Two electrons in a double well, in one dimension

Two electrons (ħ = m = 1) move in the continuum on the whole line, in the potential v(x) = −3 exp(−(x + 1)²/0.5625) − 3 exp(−(x − 1)²/0.5625). They have the softened Coulomb repulsion w(r) = 0.5/√(r² + 0.0625). E is the lowest singlet, and E′ the lowest triplet.

Bounds, including those on v and orbital energies, are rounded outwards (lower ones down, upper ones up). Gaps come from the printed numbers.

Cutting the line at ±6 with Neumann conditions can only lower E, and v ≥ −0.001 outside. With one or two electrons out there, their repulsion dropped and the rest bounded as below, the energy is at least −1.927 − 0.001 = −1.928 or −2 × 0.001 = −0.002. So a lower bound for |x| < 6 holds on the whole line, up to −1.928.

Inside the cuts, orbitals 1 to 5 have energies of at least −1.927, −1.530, −0.104, 0.048, 0.123. Dropping w gives E ≥ −2 × 1.927 = −3.854.

A preliminary trial state gives E ≤ −3.32. Bazley's inequality w ≥ P[P(w + c)⁻¹P]⁻¹P − c holds for any projection P and shift c > 0. If P keeps the orbital products with energy under the cutoff −3.32 + c, all others stay at or above −3.32, and a finite matrix gives the bound. For the orbitals (1,1) alone, ⟨w⟩ ≈ 0.697 would become 1/1.481 − 0.2 ≈ 0.475 at c = 0.2. The cutoff −3.12 keeps (1,1) and (1,2), where 1/(w + 0.2) ≈ [[1.481, 0], [0, 1.018]]. From unrounded entries and orbital energies, H becomes [[−3.3784, 0], [0, −2.6744]], which gives −3.379. The best trial state's main configurations in the first eight orbitals have these uncertified weights.
orbitals | energy | in that matrix's lowest state | in the best trial state (hard-wall orbitals)
(1,1) | −2 × 1.927 = −3.854 | 1.0000 | 0.8593
(2,2) | −2 × 1.530 = −3.060 | left out | 0.1324
(1,3) | −1.927 − 0.104 = −2.031 | left out | 0.0063
(1,5) | −1.927 + 0.123 = −1.804 | left out | 0.0005
(3,3) | −2 × 0.104 = −0.208 | left out | 0.0004
all others | – | under 0.0005 | 0.0011

Rayleigh–Ritz with walls at ±6 gives upper bounds, and gaps are relative to w's effect, 0.531.
c | cutoff | Neumann states | lower | upper | gap | time
0.2 | −3.12 | 2 | −3.38 | −3.15 | 43% | 80 ms
1.5 | −1.82 | 5 | −3.332 | −3.315 | 3.2% | 80 ms
3 | −0.32 | 15 | −3.3262 | −3.3174 | 1.7% | 80 ms
5 | 1.68 | 42 | −3.3241 | −3.3208 | 0.62% | 90 ms
10 | 6.68 | 105 | −3.32293 | −3.32202 | 0.17% | 0.11 s
30 | 26.68 | 347 | −3.322582 | −3.322513 | 0.013% | 0.34 s
So −3.322582 ≤ E ≤ −3.322513. Removing one electron leaves one electron in [−1.92678, −1.92677], costing 1.395733 to 1.395812.

The same method encloses the other state.
state | bound without w (inside the cuts) | main orbitals and weight | lower | upper | minus E
lowest triplet | −3.457 | (1,2), over 99% | −3.1753262 | −3.1753166 | [0.1471868, 0.1472654]

Other repulsions give:
w | E | E′ − E
0.05/√(r² + 0.0625) | [−3.78580, −3.78578] | [0.35824, 0.35827]
0.125/√(r² + 0.0625) | [−3.69135, −3.69132] | [0.30661, 0.30665]
0.25/√(r² + 0.0625) | [−3.55150, −3.55145] | [0.23739, 0.23746]
0.75/√(r² + 0.0625) | [−3.13611, −3.13602] | [0.09624, 0.09636]